Building a superpotential for a Song–Lin-type potential for bottom–charm mesons, one function at a time

In the continuum in three dimensions, H = −0.4∇² + V(r), in GeV and GeV⁻¹, for a reduced mass of 1.25, with V(r) = −0.6/√r + 0.5√r. Bound the lowest level E with ℓ = 2 and with ℓ = 4 by factorizing H. Errors are relative to the kinetic energy.

Bounds are rounded outwards (lower ones down, upper ones up). Errors come from the printed numbers, unless stated otherwise.

For ℓ = 2 and any φ(r), let A = d/dr − 3/r + φ. On reduced radial functions H = 0.4A†A + L, where L = V + 0.4(φ′ + 6φ/r − φ²), so E ≥ inf L (Barta), as A†A ≥ 0. If the solution of Au = 0 has a finite norm and energy, it gives the upper bound ⟨L⟩. Maximizing inf L is a convex problem. Of 29 candidate terms, each step adds the one that does best and can be rounded and proved in interval arithmetic, with near ties going to the shorter formula. A few of the others, picked by rank, are compared with it, using unrounded and uncertified optima. The tables give each step's bounds, L at a few radii, and the time to round and prove the lower bound. Errors are measured from the middle of the node count's interval.

1. Alone, r^(1/4) leaves an error of 8.1%. Using a constant instead would make it 2.0 times as large, and using 1/(10 + r) instead would make it 3.0 times as large. With φ = 0.65r^(1/4), L = 1.625/r^(3/4) − 0.6/√r + 0.331√r ≥ 0.933, tightest at r ≈ 3.6. Here u = r³ exp(−0.52r^(5/4)).
2. Adding r/(100 + r²) removes 94% of the error. That gain would be 97% as large with r e^(−0.1r), 5.5% with 1/(5 + r) and under 1% with 1/r. With φ = 0.33r^(1/4) + 13.21r/(100 + r²), L = 0.825/r^(3/4) − 0.6/√r + 0.45644√r + 36.988/(100 + r²) − 3.48744r^(5/4)/(100 + r²) − 80.36964r²/(100 + r²)² ≥ 0.9573, tightest at r ≈ 2.3 and 4.6. Here u = r³ (100 + r²)^(−6.605) exp(−0.264r^(5/4)).
3. Adding r e^(−0.01r²) removes 47% of the error. That gain would be 47% as large with r/√(100 + r²), 5.8% with 1/(10 + r) and under 1% with 1/r. With φ = 0.344r^(1/4) + 25r/(100 + r²) − 0.124r e^(−0.01r²), L = 0.86/r^(3/4) − 0.6/√r + 0.4526656√r − 0.3472e^(−0.01r²) + 0.0341248r^(5/4) e^(−0.01r²) + 0.000992r²e^(−0.01r²) − 0.0061504r²e^(−0.02r²) + 70/(100 + r²) − 6.88r^(5/4)/(100 + r²) + 2.48r²e^(−0.01r²)/(100 + r²) − 270r²/(100 + r²)² ≥ 0.95809, tightest at r ≈ 2.6.
4. Adding r/(4 + r²) removes 65% of the error. That gain would be 63% as large with r/√(1 + r²). With φ = 0.175r^(1/4) + 32.6r/(100 + r²) − 0.1568r e^(−0.01r²) + 0.436r/(4 + r²), φ′ = 0.04375/r^(3/4) − 32.6(10 + r)(r − 10)/(100 + r²)² + 0.003136(r² − 50)e^(−0.01r²) − 0.436(2 + r)(r − 2)/(4 + r²)² and L ≥ 0.95866, tightest at r ≈ 2.7 and 4.9.

A validated node count gives 0.958971628 < E < 0.958971629, with a kinetic energy near 0.320.
step | lower | error | upper | error | L(1) | L(2.6) | L(3.7) | L(5) | L(7) | time
1 | 0.933 | 8.1% | 0.9614 | 0.76% | 1.356 | 0.955 | 0.934 | 0.958 | 1.027 | 10 ms
2 | 0.9573 | 0.52% | 0.959025 | 0.017% | 1.0053 | 0.9578 | 0.9581 | 0.9578 | 0.9769 | 60 ms
3 | 0.95809 | 0.28% | 0.958983 | 0.0036% | 1.0205 | 0.95810 | 0.95852 | 0.95819 | 0.96047 | 0.1 s
4 | 0.95866 | 0.097% | 0.95897213 | 0.00016% | 0.96162 | 0.95868 | 0.95888 | 0.95870 | 0.96114 | 0.2 s

Refitting without one term multiplies the final unrounded error by ∞ (r^(1/4)), 8.3 (r/(100 + r²)), 5.2 (r e^(−0.01r²)) and 2.9 (r/(4 + r²)). At step 4 the dual optimum (uncertified), the lowest-energy distribution that these terms can't rule out, puts probabilities 0.0031, 0.5240, 0.4710 and 0.0019 at r ≈ 0.669, 2.69, 4.97 and 11.8. Its ⟨r⟩ ≈ 3.77 and ⟨V⟩ ≈ 0.638 compare with the true 3.78 and 0.639.

For ℓ = 4, L = V + 0.4(φ′ + 10φ/r − φ²).

1. Alone, r^(1/4) leaves an error of 5.6%. Using a constant instead would make it 1.9 times as large, and using 1/(20 + r) instead would make it 2.7 times as large. With φ = 0.6r^(1/4), L = 2.46/r^(3/4) − 0.6/√r + 0.356√r ≥ 1.263, tightest at r ≈ 5.2. Here u = r⁵ exp(−0.48r^(5/4)).
2. Adding r e^(−0.05r) removes 98% of the error. That gain would be 99% as large with r/√(100 + r²). With φ = 0.255r^(1/4) + 0.13042r e^(−0.05r), L = 1.0455/r^(3/4) − 0.6/√r + 0.47399√r + 0.573848e^(−0.05r) − 0.0026084r e^(−0.05r) − 0.02660568r^(5/4) e^(−0.05r) − 0.00680375056r²e^(−0.1r) ≥ 1.28269, tightest at r ≈ 4.0 and 6.8. Here u = r⁵ exp(−0.204r^(5/4) + 52.168e^(−0.05r) + 2.6084r e^(−0.05r)).
3. Adding r e^(−0.25r²) removes 34% of the error. That gain would be 76% as large with r/√(100 + r²). With φ = 0.256r^(1/4) + 0.12988r e^(−0.05r) − 0.015r e^(−0.25r²), φ′ = 0.064/r^(3/4) + 0.006494(20 − r)e^(−0.05r) + 0.0075(r² − 2)e^(−0.25r²) and L ≥ 1.28282, tightest at r ≈ 4.2 and 6.3.

A validated node count gives 1.28307577 < E < 1.28307578, with a kinetic energy near 0.360.
step | lower | error | upper | error | L(3) | L(4.2) | L(5.6) | L(7.1) | L(10) | time
1 | 1.263 | 5.6% | 1.2855 | 0.67% | 1.349 | 1.275 | 1.265 | 1.289 | 1.373 | 10 ms
2 | 1.28269 | 0.11% | 1.2830795 | 0.0010% | 1.28462 | 1.28272 | 1.28288 | 1.28273 | 1.29005 | 60 ms
3 | 1.28282 | 0.071% | 1.2830800 | 0.0012% | 1.28288 | 1.28283 | 1.28286 | 1.28296 | 1.29089 | 0.1 s

At step 3 the dual optimum (uncertified), the lowest-energy distribution that these terms can't rule out, puts probabilities 0.10, 0.17 and 0.73 at r ≈ 3.2, 4.0 and 6.4. Its ⟨r⟩ ≈ 5.67 and ⟨V⟩ ≈ 0.925 compare with the true 5.67 and 0.923.

These factorizations alone put the excitation energy between 0.32384 and 0.32442.